The saturation field of the spin-½ Heisenberg chain of linked isosceles triangles

Each cell n ∈ ℤ has spins aₙ, bₙ and cₙ of length ½ (ħ = 1), and

H = H₀ − h Sᶻ_total, with H₀ = Σₙ [aₙ·bₙ + bₙ·cₙ + 1.5 aₙ·cₙ + 2 cₙ·aₙ₊₁].

Bracket h_sat, the least h at which the polarized state is a ground state.

Upper bounds are rounded up, after adding a tiny safety margin.

The polarized state has ⟨H₀⟩ = 2 × 1/4 + 1.5 × 1/4 + 2 × 1/4 = 1.375 per cell. A magnon (one spin lowered by a step) of momentum k costs an eigenvalue of h + T, where the Hermitian matrix T has

T_aa = −2.25, T_bb = −1, T_cc = −2.25, T_ab = 0.5, T_ac = 0.75 + e^(−ik), T_bc = 0.5.

With u = cos k, det(h + T) = h³ − 5.5h² − 1.5uh + 7.5h + 2u − 2. This is h(h − 4)(h − 1.5) at k = 0 and (h − 2)(h² − 3.5h + 2) at k = π. Over all k, the largest root in h occurs at k = 0. Below it a magnon lowers the energy, so h_sat ≥ h₁ = 4, where det(h + T) = −4(u − 1).

For each spin let ν = ½ − Sᶻ and β = S⁺. Then, summing the quadratic form over sites, H = const + β†(h + T)β + V, with

V = Σₙ [ν(aₙ)ν(bₙ) + ν(bₙ)ν(cₙ) + 1.5 ν(aₙ)ν(cₙ) + 2 ν(cₙ)ν(aₙ₊₁)].

At h = 4, with |A|² = A†A, β†(h + T)β = Σₙ [(1/12) |a⁺ₙ + 6b⁺ₙ + c⁺ₙ|² + (2/3) |a⁺ₙ + c⁺ₙ|² + |c⁺ₙ + a⁺ₙ₊₁|²]. Every part is nonnegative at h₁, so h_sat = h₁ exactly.

For comparison, H is the sum of the translates of

K = a₁·b₁ + b₁·c₁ + (3/2) a₁·c₁ + 2 c₁·a₂ − h[(1/2) (aᶻ₁ + aᶻ₂) + bᶻ₁ + cᶻ₁],

whose polarized state lies below all its states with 1, 2, 3 and 4 magnons beyond h ≈ 4.00000, 2.951, 1.463 and 0.000, so h_sat ≤ 4.00001.

With coupling g on cₙ·aₙ₊₁, the cluster b₁…a₃ confirms each h₁ as h_sat to 0.00001:

g | h₁ | reached at
−2 | 2 | k = π
0.5 | 2.5 | k = 0
1 | 3 | k = 0
3 | 5 | k = 0
4 | 6 | k = 0
6 | 8 | k = 0